Is Seidl's plan optimal for two electrons with a softened Coulomb repulsion?

On a continuous line, the unit cells from x = 0 to 5 have constant densities ρ = A 0.15, B 0.55, C 0.6, D 0.15, E 0.55. Pairs at distance d repel with w = 1/√(d² + 20.25). V is the least mean repulsion of any plan, a joint distribution of the 2 positions with density ρ.

Bounds on V are rounded outwards (lower ones down, upper ones up), and percentages come from the printed numbers. Numbers after “at least” are rounded down, and those after “within” up, as is the constant κ.

With ∫xρ = 5.4 and ∫x²ρ ≈ 18.17, the mean d² of a pair is at most 2(18.17 − 29.16/2) = 7.18, which would need a fixed centre of mass. As w is falling and convex in d², V ≥ 0.190.

The running totals of ρ are 0.15, 0.7, 1.3, 1.45, 2. Seidl's plan puts particles where they reach t and t + 1, for t uniform in (0, 1), moving linearly through
t | positions | repulsion, at the unrounded positions
0 | 0, 2.5 | 0.194
0.15 | 1, 2.75 | 0.207
0.3 | 1.27, 3 | 0.207
0.45 | 1.55, 4 | 0.195
0.7 | 2, 4.45 | 0.195
1 | 2.5, 5 | 0.194
Integrating over t gives V ≤ 0.19861257. The plan would be optimal if w were convex in d, but w is concave below d ≈ 3.18. The tangent at d = 5.73 stays under w down to 0, and using it on that stretch makes w convex and gives V ≥ 0.18881195. The two differ because neighbours come within 1.73.

A plan on cell centres becomes a continuous one, with the same distances, when all particles slide together across their cells. This one gives V ≤ 0.19601:
probability | cells | d | repulsion, rounded
0.15 | AE | 4 | 0.166091
0.15 | BD | 2 | 0.203069
0.4 | BE | 3 | 0.184900
0.3 | CC | 0 | 0.222222

For a lower bound, take any plan and round each coordinate up or down at random, independently and without bias, to a mesh of spacing h. That adds a variance of h²/6 on average, so if w″ ≤ κ the repulsion rises by at most κh²/6 for each pair. Here w″ peaks at d² = 30.375, and κ = 0.00223 suffices. Whatever the plan, each cell's weight goes equally to its ends, giving node occupations m. So for any potential u on the nodes, the rounded plan costs at least the mesh bound, Σmu + min(repulsion − Σu), minimized over all their configurations. For h = 1, with an optimal u rounded:
x = 0, 1, 2, 3, 4, 5: m = 0.075, 0.35, 0.575, 0.375, 0.35, 0.275; u = 0, 0.01881, 0.03698, 0.04227, 0.02841, 0.0096
Rounded down, Σmu is 0.056281 and the minimum is 0.137679, with particles at 2 and 4.

Finer meshes, with upper bounds from sliding plans across cells of side h (the best of which stands for V in gap/V), give
h | nodes | mesh bound | κh²/6, rounded up | V ≥ | V ≤ | gap/V | time
1 | 6 | 0.19396 | 0.00038 | 0.19358 | 0.19601 | 1.2% | <0.01 s
1/2 | 11 | 0.19487 | 0.00010 | 0.19477 | 0.19544 | 0.34% | <0.01 s
1/4 | 21 | 0.195119 | 0.000024 | 0.195095 | 0.195266 | 0.088% | <0.01 s
1/8 | 41 | 0.195183 | 0.000006 | 0.195177 | 0.195220 | 0.022% | 0.01 s
1/16 | 81 | 0.1951992 | 0.0000015 | 0.1951977 | 0.1952085 | 0.0055% | 0.02 s
1/32 | 161 | 0.19520320 | 0.00000037 | 0.19520283 | 0.19520548 | 0.0014% | 0.06 s

In the finest mesh plan, particles come as close as 0.031, and the centre of mass has variance 0.076, against 0.51 in Seidl's. A particle's mean distance to its nearest neighbour, by its cell, is (uncertified)
cell | A | B | C | D | E
Seidl's plan | 2.12 | 2.16 | 2.20 | 2.09 | 2.47
mesh plan | 3.76 | 2.79 | 0.50 | 1.64 | 3.37

The best of these bounds are 0.19520283 ≤ V ≤ 0.19520548, so Seidl's plan is too high by at least 1.7%. Changing the range in w = 1/√(d² + s), and taking the better of the mesh h = 1/16 and the bounds from Seidl's plan:
s | V ≥ | V ≤ | Seidl's plan | which is
2.25 | 0.372144 | 0.372172 | 0.372172 | within 0.0076%, but not proved optimal
6.25 | 0.295280 | 0.295334 | 0.297643 | too high by at least 0.78%
49 | 0.13421 | 0.13422 | 0.13593 | too high by at least 1.2%
182.25 | 0.072710 | 0.072712 | 0.073051 | too high by at least 0.46%